Bounds from closed walks for the Hubbard model on the Kekulé honeycomb lattice at n = 1

Spin-½ electrons move on an infinite two-dimensional lattice with sites A, B, C, D, E and F in each cell. Each cell's bonds, with the far end's cell offset in brackets, are of two types:
  α (in hexagons): A–B, A–F, B–C, C–D, D–E, E–F, with t = 1
  β (between hexagons): A–D(1,0), B–E(0,1), F–C(1,−1), with t = 0.8
Each site has three bonds.

  H = −Σ_bonds t T_ij + Σ_sites U d_i,

with T_ij = Σ_σ (c†_iσ c_jσ + h.c.), n_i = n_i↑ + n_i↓ and d_i = n_i↑ n_i↓. Here U = 2. There is n = 1 electron per site, and e is the ground-state energy per site. What do closed walks prove about e and ⟨d⟩?

Bounds are rounded outwards (lower ones down, upper ones up). Gaps come from the printed bounds.

The Langer–Mattis bound. The lattice is bipartite, with A, C and E on one side and B, D and F on the other, so averaging over particle–hole conjugation makes every ⟨n_iσ⟩ = ½. Then b_iσ = (2n_i,−σ − 1)c_iσ has {b, b†} = 1 and ⟨{c, b†}⟩ = 0, so c and b obey Pauli's principle as two orbitals would. Since d = (c†b + b†c)/4 + n_σ/2, H is quadratic in them apart from U/4 per site, and a level ε of the hopping matrix gives the block [[ε, 0.25], [0.25, 0]] for each spin. Filling the negative levels gives
  e ≥ 0.5 − avg √(ε² + 0.25),
where avg is the mean over that matrix's spectrum. The Fermi sea in a staggered magnetic field ±Δ has ⟨d_i⟩ = ¼ − m_i², m_i being its staggered shift of ⟨n_i↑⟩. With |U|m² ≥ 2Δm − Δ²/|U|,
  e ≤ 0.5 + Δ²/2 − avg √(ε² + Δ²).

At wave vector k the levels solve ε⁶ − 7.92ε⁴ + (14.0688 − 4.48 cos k₁ − 4.48 cos k₂ − 4.48 cos(k₁ − k₂))ε² − 8.230144 + 4.0192 cos k₁ + 4.0192 cos k₂ − 1.28 cos(k₁ + k₂) + 4.0192 cos(k₁ − k₂) − 1.28 cos(2k₁ − k₂) − 1.28 cos(k₁ − 2k₂) = 0. Let w count the walks of j steps to each site, weighted by the product of their t. Then Σw², averaged over the start, is M_2j = avg ε^2j.
  From A (and likewise B, C, D, E and F), by j:
    1: 1 on B, F; 0.8 on D(1,0). Σw² = 2.64.
    2: 2.64 on A; 1 on C, E; 0.8 on E(0,1), C(1,−1), C(1,0), E(1,0). Σw² = 11.5296.
    3: 4.28 on B, F; 3.712 on D(1,0); 2 on D; 1.44 on F(0,1), B(1,−1); 0.8 on F(−1,1), B(0,−1), D(0,1), D(1,−1), B(1,0), F(1,0). Σw² = 62.402944.
    4: 11.5296 on A; 6.92 on C, E; 5.664 on E(0,1), C(1,−1), C(1,0), E(1,0); 1.6 on A(−1,0), A(1,0); 1.44 on A(−1,1), A(0,−1), A(0,1), A(1,−1); 0.8 on E(−1,1), C(0,−1), C(0,1), E(1,−1); 0.64 on E(1,1), C(2,−1). Σw² ≈ 373.82.
Carried on to j = 6, this gives M_2 = 2.64, M_4 = 11.5296, M_6 = 62.402944, M_8 ≈ 373.82, M_10 ≈ 2371.0 and M_12 ≈ 15604. Numbers marked ≈ are rounded from exact fractions, which the later steps use.

In x = ε², the square root has negative even derivatives and positive odd ones. So Gauss's quadrature overestimates its mean, and Radau's, with an extra node at x = 0, underestimates it.
  One Gauss node, at M_2: e ≥ 0.5 − √(2.64 + 0.25) ≥ −1.2000.
  One Radau node, at M_4/M_2 = 1201/275 with weight M_2²/M_4 = 726/1201, and Δ = 0.5: 0.5 + 0.125 − (475/1201) × 0.5 − (726/1201)√(1201/275 + 0.25) gives e ≤ −0.8716.
More nodes are zeros of the orthogonal polynomials P_(j+1) = εP_j − a_j P_(j−1), with a_j = 2.64, 19/11, 41422/15675, ≈1.3960, ≈2.6487, ≈1.5143. An equation with ≈ has rounded coefficients, and the nodes solve the exact one. Each sum is of weight × square root, and its bound is certified from unrounded values.
  Gauss, to M_6: 35625x² − 249725x + 248532 = 0 at 1.20099 and 5.80884; 0.68770 × 1.20457 + 0.31230 × 2.46147 ≈ 1.59710, so e ≥ −1.0971.
  Radau, to M_8, Δ = 0.36: x² − 8.4059x + 13.073 ≈ 0 at 2.06017 and 6.34569; 0.18445 × 0.36000 + 0.59158 × 1.47979 + 0.22397 × 2.54466 ≈ 1.51174, so e ≤ −0.9469.
  Gauss, to M_10: x³ − 11.055x² + 31.64x − 18.478 ≈ 0 at 0.78309, 3.46869 and 6.80282; 0.49545 × 1.01641 + 0.35402 × 1.92839 + 0.15053 × 2.65571 ≈ 1.58603, so e ≥ −1.0861.
  Radau, to M_12, Δ = 0.25: x³ − 12.569x² + 44.369x − 38.275 ≈ 0 at 1.27871, 4.25415 and 7.03599; 0.09540 × 0.25000 + 0.51372 × 1.15811 + 0.27576 × 2.07765 + 0.11512 × 2.66430 ≈ 1.49844, so e ≤ −0.9671.
Walks of 16 steps give −1.0837 ≤ e ≤ −0.9743, and of 24 steps give −1.0827 ≤ e ≤ −0.9791, and of 32 steps give −1.0826 ≤ e ≤ −0.9808, in <0.1 s. By Radau's rule the lower formula is at most −1.0825.

Anderson's bound instead spreads one cell of H − μN over equivalent terms of an operator h on the sites A00 B00 C00 D01 E01 F01, numbered from 1, and takes its lowest level over all particle numbers. Sites are named by position, so B10 is site B of cell (1,0). The best weights, at μ = 1, round to
  h = −6(T_12 + T_23 + T_45 + T_56)/4 − 2.4 T_25 + 12(d_2 + d_5)/2 − 6(n_2 + n_5)/2.
With 0, 1, 2, … electrons the lowest levels are about 0.00, −6.13, −10.64, −11.96, −13.143, −13.143, −13.143, −13.143, −13.143, −11.96, −10.64, −6.13, 0.00. The proved minimum gives e ≥ [−13.1431 + 1 × 6]/6 ≥ −1.1906.
Below, U varies, and the best bounds' gap is relative to |upper bound|.
U | Langer–Mattis | cluster | upper bound | gap
0.5 | −1.3644 | −1.5040 | −1.3553 | 0.67%
1 | −1.2591 | −1.3914 | −1.2304 | 2.3%
2 | −1.0826 | −1.1906 | −0.9808 | 10%
4 | −0.8298 | −0.8745 | −0.6008 | 38%
8 | −0.5458 | −0.5017 | −0.3215 | 56%
The cluster is better at U = 8. At large U the two formulas tend to −5.28/|U| and −2.64/|U|.

Thus, at U = 2, −1.0826 ≤ e ≤ −0.9808. The lower bound comes from walks of 32 steps, by a separate certificate that is not shown. Since e is concave in U with slope ⟨d⟩, the chord to U = 8 gives ⟨d⟩ ≥ (−0.5017 + 0.9808)/6 ≥ 0.079, and that to U = 0 gives ⟨d⟩ ≤ (−0.9808 + 1.4826)/2 ≤ 0.251, no better than the obvious ¼. The bound −1.4826 at U = 0 is from the same Gauss rule. Uncertified, the lower formula's slope is 0.157, and a matrix-product state with about the energy of the upper bound has 0.189.